Ground-state bootstrap of an anharmonic well in a magnetic field

A spinless particle of unit mass and charge moves in ℝ², with ħ = 1, in a uniform field B = 2 across the plane. H = ½(p − A)² + V, with A = ½B(−y, x) and
  V = −2(x² + y²) + 0.5(x² + y²)² − x²y² + 0.5(x² + y²)³.
Bound the ground energy E₀ on both sides.

Bounds, including those on V and trial energies, are rounded outwards (lower ones down, upper ones up). Widths, growth factors and percentages come from the printed numbers, and keep two significant digits.

Expanded,
  H = 0.5p_x² + 0.5p_y² − xp_y + yp_x + 0.5x⁶ + 1.5x⁴y² + 1.5x²y⁴ + 0.5y⁶ + 0.5x⁴ + 0.5y⁴ − 1.5x² − 1.5y².
Means are averaged over the symmetries (x, y) → (−x, −y); y → −y with complex conjugation; (x, y) → (y, −x). The equations of motion are
  i[H, x] = p_x + y
  i[H, y] = p_y − x
  i[H, p_x] = p_y − 3x⁵ − 6x³y² − 3xy⁴ − 2x³ + 3x
  i[H, p_y] = −p_x − 3x⁴y − 6x²y³ − 3y⁵ − 2y³ + 3y
and stationarity gives
  O = xp_x: ⟨p_x²⟩ + ⟨xp_y⟩ + ⟨yp_x⟩ − 3⟨x⁶⟩ − 6⟨x⁴y²⟩ − 3⟨x²y⁴⟩ − 2⟨x⁴⟩ + 3⟨x²⟩ = 0
  O = yp_y: ⟨p_y²⟩ − ⟨xp_y⟩ − ⟨yp_x⟩ − 3⟨x⁴y²⟩ − 6⟨x²y⁴⟩ − 3⟨y⁶⟩ − 2⟨y⁴⟩ + 3⟨y²⟩ = 0
No operator lowers the ground energy, so ⟨O†[H, O]⟩ ≥ 0:
  O = x − iy: −⟨xp_y⟩ + ⟨yp_x⟩ + ⟨x²⟩ + ⟨y²⟩ + 1 ≥ 0
  O = p_x + ip_y: −⟨p_x²⟩ − ⟨p_y²⟩ + 3⟨x⁵p_y⟩ − 3⟨x⁴yp_x⟩ + 6⟨x³y²p_y⟩ − 6⟨x²y³p_x⟩ + 3⟨xy⁴p_y⟩ − 3⟨y⁵p_x⟩ + 2⟨x³p_y⟩ − 2⟨y³p_x⟩ − 3⟨xp_y⟩ + 3⟨yp_x⟩ + 9⟨x⁴⟩ + 18⟨x²y²⟩ + 9⟨y⁴⟩ + 3⟨x²⟩ + 3⟨y²⟩ − 3 ≥ 0
  O = p_x − ip_y: ⟨p_x²⟩ + ⟨p_y²⟩ − 3⟨x⁵p_y⟩ + 3⟨x⁴yp_x⟩ − 6⟨x³y²p_y⟩ + 6⟨x²y³p_x⟩ − 3⟨xy⁴p_y⟩ + 3⟨y⁵p_x⟩ − 2⟨x³p_y⟩ + 2⟨y³p_x⟩ + 3⟨xp_y⟩ − 3⟨yp_x⟩ + 9⟨x⁴⟩ + 18⟨x²y²⟩ + 9⟨y⁴⟩ + 3⟨x²⟩ + 3⟨y²⟩ − 3 ≥ 0
  O = p_x − ix: −⟨p_x²⟩ + ⟨xp_y⟩ − ⟨yp_x⟩ − 3⟨x⁶⟩ − 6⟨x⁴y²⟩ − 3⟨x²y⁴⟩ + 5.5⟨x⁴⟩ + 9⟨x²y²⟩ + 1.5⟨y⁴⟩ + 6⟨x²⟩ − 1 ≥ 0
  O = p_y − iy: −⟨p_y²⟩ + ⟨xp_y⟩ − ⟨yp_x⟩ − 3⟨x⁴y²⟩ − 6⟨x²y⁴⟩ − 3⟨y⁶⟩ + 1.5⟨x⁴⟩ + 9⟨x²y²⟩ + 5.5⟨y⁴⟩ + 6⟨y²⟩ − 1 ≥ 0
Products of x and p are Weyl-ordered.

The lowest Landau level and V ≥ −1.251, which a sum of squares proves, give E₀ ≥ −0.251. With mixed moments, H equals 0.4 + Σ v†Gv, where the positive pivots of G's Gaussian elimination show that it is a sum of squares:
  v = (x², 1), G = [0.532, −0.3255; −0.3255, 0.216], pivots ≈ 0.53, 0.017
    v†Gv = 0.532x⁴ − 0.651x² + 0.216
  v = (p_y, ip_x, iy³, xy², x³, iy, x), G = [0.5, −0.197, −0.459, 0, 0, −0.428, −0.5; −0.197, 0.5, 0, 0.752, 0.451, 0.5, 0.188; −0.459, 0, 0.5, −0.322, −0.193, 0.25, 0.463; 0, 0.752, −0.322, 1.5, 0.75, 0.59, 0; 0, 0.451, −0.193, 0.75, 0.5, 0.354, −0.016; −0.428, 0.5, 0.25, 0.59, 0.354, 0.629, 0.421; −0.5, 0.188, 0.463, 0, −0.016, 0.421, 0.504], pivots ≈ 0.50, 0.42, 0.0012, 0.16, 0.0010, 0.0017, 8.2×10⁻⁴
    v†Gv = 0.5p_x² + 0.5p_y² − xp_y + yp_x + 0.5x⁶ + 1.5x⁴y² + 1.5x²y⁴ + 0.5y⁶ − 0.032x⁴ + 0.5y⁴ − 0.849x² − 1.5y² − 0.616
So E₀ ≥ 0.4.

By themselves, squares O†O with O above weight 3 add nothing, since their leading terms can't cancel. They count in the rows that impose both ⟨O†O⟩ ≥ 0 and ⟨O†[H, O]⟩ ≥ 0. The weights are 1 for x and y and 3 for each momentum. The table has the least and greatest ⟨H⟩ that the constraints allow, for all O up to a weight, from exactly checked semidefinite duals. The width between them is relative to E₀ − min V ≈ 1.90.

constraints | free moments | lower | upper | width | seconds
squares only | 9 | 0.46 | none | — | 0.02
both, weight 3 | 11 | 0.46 | 1.20 | 0.39 | 0.06
both, weight 4 | 18 | 0.626 | 0.78 | 0.081 | 0.1
both, weight 5 | 28 | 0.6506 | 0.749 | 0.052 | 0.2
both, weight 6 | 37 | 0.652322 | 0.652437 | 6.1×10⁻⁵ | 0.7
both, weight 7 | 52 | 0.65239891 | 0.65239917 | 1.4×10⁻⁷ | 2

A trial state with 46 oscillator states a mode gives E₀ ≤ 0.65239901. With constraints left out at weight 6, each bound's distance from the opposite end of the best interval, [0.65239891, 0.65239901], grows by the factor in brackets:

restriction | lower | upper
momenta appear in no product | 0.604 (×630) | 1.17 (×14000)
no product of two momenta | 0.65224 (×2.1) | 0.747 (×2500)
no O above weight 3 mixes variables | 0.640 (×160) | 0.82 (×4400)
⟨O†[H, O]⟩ ≥ 0 only to weight 5, stationarity kept | 0.6513 (×14) | 0.652446 (×1.2)
⟨O†O⟩ only to weight 5 | 0.65176 (×8.3) | 0.6620 (×250)

With ⟨H⟩ at most the trial state's energy, the constraints bound other means, beside uncertified values.

mean of | certified at weight 6 | an optimum with squares only
L = xp_y − yp_x | [0.00071, 0.00087] | 0.42
x² + y² | [0.62437, 0.62466] | 0.88
(x² + y²)² | [0.65320, 0.65356] | 0.78

The trial states (x + iy)ᵐ exp(−(x² + y²)/4v) have energies
  m = 0: 0.25/v − 3v + 3v² + 24v³ ≤ 0.807 at v = 0.26
  m = 1: 0.5/v − 1 − 6v + 9v² + 96v³ ≤ 1.407 at v = 0.21
At B = 0, weight 6 and a trial state put the ground energy in [0.325465, 0.325476], so the diamagnetic shift is in [0.3269229, 0.3269341]. Keeping the zero-field state adds B²⟨x² + y²⟩/8 ≈ 0.3431, which is 4.9% above the shift's upper bound. In other fields, at weight 6:

B | E₀ | ⟨xp_y − yp_x⟩
1 | [0.410090, 0.410174] | [0.0002, 0.0005]
3 | [1.02111, 1.02125] | [0.0011, 0.0016]
4 | [1.47635, 1.47663] | [0.0017, 0.0077]